A one-dimensional cluster A₂BC with contact forces

The real line holds two bosons A of mass 1, one particle B of mass 1 and a fixed centre C. H = Σpᵢ²/2mᵢ + Σgᵢⱼδ(xᵢ − xⱼ) over six pairs (ħ = 1), where g(AA) = −3, g(AB) = −3, g(AC) = −2 and g(BC) = −4. Is A₂BC stable, and where is the bottom E of its spectrum?

Decimal bounds, including those on the margin of stability, are rounded outwards (lower ones down, upper ones up). Percentages come from the printed bounds.

A pair of reduced mass μ has the cusp exp(−κ|x|), with κ = −μg: κ(AA) = 3 × 1/2 = 3/2, κ(AB) = 3 × 1/2 = 3/2, κ(AC) = 2 × 1 = 2 and κ(BC) = 4 × 1 = 4. So A₂ is bound at −½ × 3/2 × 3 = −9/4, AB is bound at −½ × 3/2 × 3 = −9/4, AC is bound at −½ × 2 × 2 = −2 and BC is bound at −½ × 4 × 4 = −8.

Share each particle's kinetic energy equally among its attractive pairs (three for A, three for B), which then have reduced masses μ(AA) = 3/2, μ(AB) = 3/2, μ(AC) = 3 and μ(BC) = 3. That gives E ≥ −Σμg²/2 = −225/4 = −56.2500.

Barta: E is at least the least Hψ/ψ of any positive ψ. The product ψ of the six cusps cancels every δ, and decays in each gap at the rate a = Σκ of the pairs spanning it. With vᵢ = −∂ᵢ ln ψ/mᵢ, the six orderings up to reflection have
ordering | a | v | Hψ/ψ = −Σ½mv² | probability
AABC | 5, 7, 8 | −5, −2, −1, 0 | −25/2 − 2 − 1/2 = −15 | 105/589
AACB | 5, 7, 7 | −5, −2, 0, 7 | −25/2 − 2 − 49/2 = −39 | 120/589
ABAC | 5, 9, 8 | −5, −4, 1, 0 | −25/2 − 8 − 1/2 = −21 | 245/1767
ABCA | 5, 9, 5 | −5, −4, 0, 5 | −25/2 − 8 − 25/2 = −33 | 392/1767
ACAB | 5, 9, 7 | −5, 0, 2, 7 | −25/2 − 2 − 49/2 = −39 | 280/1767
BAAC | 7, 9, 8 | −7, −2, 1, 0 | −49/2 − 2 − 1/2 = −27 | 175/1767
The least value, in AACB and ACAB, proves E ≥ −39. The probabilities go as 1/Πa, and averaging gives E ≤ −17497/589 ≤ −29.7062.

The v need not be a gradient. Squaring ∂ᵢ + mᵢvᵢ proves E ≥ −max Σ½mv² whenever the separation speeds of two neighbours, before and after their exchange, add up to at least −2g: 6 for AA, 6 for AB, 4 for AC and 8 for BC. The centre C keeps v = 0. The optimum rounds to this, with v reversed and negated in mirror images.
ordering | v | Σ½mv²
AABC | −6.58, −3.58, −2.44, 0 | 31.0332
AACB | −5.15, −2.15, 0, 5.56 | 31.0293
ABAC | −6.31, −4.7, 0.16, 0 | 30.96585
ABCA | −5.36, −4, 0, 4.16 | 31.0176
ACAB | −4.07, 0, 1.85, 6.49 | 31.05375
BAAC | −7.32, −2.93, 0.07, 0 | 31.0861
In ABCA, for instance, AB has 1.36 + 4.64 = 6 with BACA, BC has 4 + 4 = 8 with ACBA and CA has 4.16 − 0.16 = 4 with ABAC. Hence E ≥ −31.0861.

For an upper bound, let the rate in a gap depend freely on the two groups that it separates: a = 5 for A–ABC, 6.5 for B–A₂C, 9.5 for C–A₂B, 7.6 for A₂–BC and 9.2 for AB–AC.
ordering | probability | v | Σ½mv² | contacts Σga
AABC | 0.1493 | −5, −2.6, −1.9, 0 | 17.69 | −15 − 22.8 − 38 = −75.8
AACB | 0.2181 | −5, −2.6, 0, 6.5 | 37.01 | −15 − 15.2 − 26 = −56.2
ABAC | 0.1233 | −5, −4.2, −0.3, 0 | 21.37 | −15 − 27.6 − 19 = −61.6
ABCA | 0.2343 | −5, −4.2, 0, 5 | 33.82 | −15 − 36.8 − 10 = −61.8
ACAB | 0.1802 | −5, 0, 2.7, 6.5 | 37.27 | −10 − 18.4 − 19.5 = −47.9
BAAC | 0.0948 | −6.5, −2.7, −0.3, 0 | 24.82 | −19.5 − 27.6 − 19 = −66.1
The unrounded entries give E ≤ −30.2077, and sums of 3, 8 and 24 such functions, with identical particles told apart and then symmetrized, give −30.3223, −30.4910 and −30.6013 (0.74 s).

Against E ≤ −30.6013, relative gaps are 84% for shared kinetic energy, 27% for Barta and 1.4% for the unrounded v, whose bound is −31.0305 (10 ms). Uncertified, the optimum's multipliers (and the trial state) give probability 0.256 (0.247) to ABCA, 0.242 (0.229) to AACB and 0.212 (0.194) to ACAB, the trial state's three likeliest orderings, while ⟨δ⟩ is 2.82 (2.78) for AA, 3.08 (2.99) for AB, 3.70 (3.72) for AC and 5.09 (5.00) for BC.

The same bound on the fragments gives thresholds of at least −15.9543 for A + ABC, −41/4 for A₂ + BC, −9 for C + A₂B, at least −8.7294 for B + A₂C and −17/4 for AB + AC. So A₂BC is stable, by at least 14.6470, or about 48% of |E|.